Random isotopes in a harmonic body-centred tetragonal lattice: the zero-point energy

Atoms of mass 1 on the infinite body-centred tetragonal lattice (square layers, each site above the centre of a square) have one displacement x each. A site has 4 in-plane bonds and 8 interlayer bonds. A bond costs ½K(x_i − x_j)², with K = 2 (in-plane) and 1 (interlayer), and each site has a tether x². Independently, with probability 1/2, each atom has its mass multiplied by 2.
Bound the quantum ground-state energy per atom, e, with ħ = 1.

Bounds and ranges, including those in percent, are rounded outwards (lower ends down, upper ends up). Gaps and other percentages come from the printed bounds.

Let ξ = 1 or 1/2 be the factor on an atom's inverse mass, so that ξ_k = ⟨ξᵏ⟩ = 3/4, 5/8, 9/16, 17/32. With D the force-constant matrix in mass-weighted coordinates, e = ½ tr √D per atom. This is 2.096621 to 2.096622 if every ξ = 1, and 1.482535 to 1.482536 if every ξ = 1/2. It is jointly concave in the ξ's and, as a trace norm, jointly convex in their square roots. By Jensen's inequality, the uniform crystal with ξ = 3/4 gives e ≤ 1.81573, and that with ξ = 0.7285 ≤ ⟨√ξ⟩² gives e ≥ 1.78951. The latter is also the energy of two pure domains, up to rounding, and in that form e ≥ 1/2 × 2.096621 + 1/2 × 1.482535 ≥ 1.78957.

At most μ₀ = 1 mode per atom can have ω > 0. The moments μ_k = tr Dᵏ per atom are sums over closed walks on the atoms. Staying has the weight 18/m, and stepping along a bond −K/m. Using one atom j times brings a factor ξ_j:
μ₁ = 18ξ₁ = 27/2
μ₂ = 324ξ₂ + 24ξ₁² = 216
μ₃ = 5832ξ₃ + 1296ξ₁ξ₂ − 96ξ₁³ = 7695/2
μ₄ = 104976ξ₄ + 31104ξ₁ξ₃ + 15624ξ₂² − 5904ξ₁²ξ₂ + 864ξ₁⁴ = 585531/8

Now 2e sums ω over the modes, and μ_k sums ω²ᵏ. By Hölder's inequality, e ≤ ½√(μ₀μ₁) ≤ 1.8372 and e ≥ ½√(μ₁³/μ₂) ≥ 1.6875. Polynomials that are nonnegative for ω ≥ 0 and have no odd power beyond ω, summed over the modes, do better:
(ω − 3)²(ω − 4)²(ω² + 14ω + 61) = ω⁶ − 62ω⁴ + 2245ω² − 8232ω + 8784 ≥ 0, so 16464e ≤ 8784μ₀ + 2245μ₁ − 62μ₂ + μ₃, or e ≤ 1.7947.
ω(ω − 4)⁴(ω³ + 16ω² + 92.8ω + 204.8) = ω⁸ − 67.2ω⁶ + 1792ω⁴ − 28672ω² + 52428.8ω ≥ 0, so 104857.6e ≥ 28672μ₁ − 1792μ₂ + 67.2μ₃ − μ₄, or e ≥ 1.7677.

Such polynomials with n double roots need the moments up to μ_2n, and the best roots are Gauss nodes. The moments are exact, from an expansion in the fluctuations of ξ with the listed number of terms.
n | μ_2n/μ_(2n−1) | terms | e ≥ | e ≤ | gap/upper bound | seconds from n − 1 to n
2 | 19.0 | 2448 | 1.7777 | 1.7930 | 0.85% | 0.009
3 | 20.4 | 35968 | 1.7867 | 1.7906 | 0.22% | 0.08
4 | 21.1 | 488182 | 1.78905 | 1.79005 | 0.056% | 1
The moments haven't caught up with the lower bound from uniform crystals, and 1.78957 ≤ e ≤ 1.79005.

The random mixture lies at most 0.027% above two pure domains. At other probabilities, with n = 3 or the domains for the lower bound:
probability | μ₁ | μ₂ | e ≥ | e ≤ | excess over domains
0.1 | 17.1 | 321.36 | 2.03521 (domains) | 2.03568 | at most 0.023%
0.25 | 15.75 | 281.625 | 1.94309 (domains) | 1.94382 | at most 0.038%
0.75 | 11.25 | 151.125 | 1.63605 (domains) | 1.63689 | at most 0.051%
0.9 | 9.9 | 112.56 | 1.54394 (domains) | 1.54455 | at most 0.040%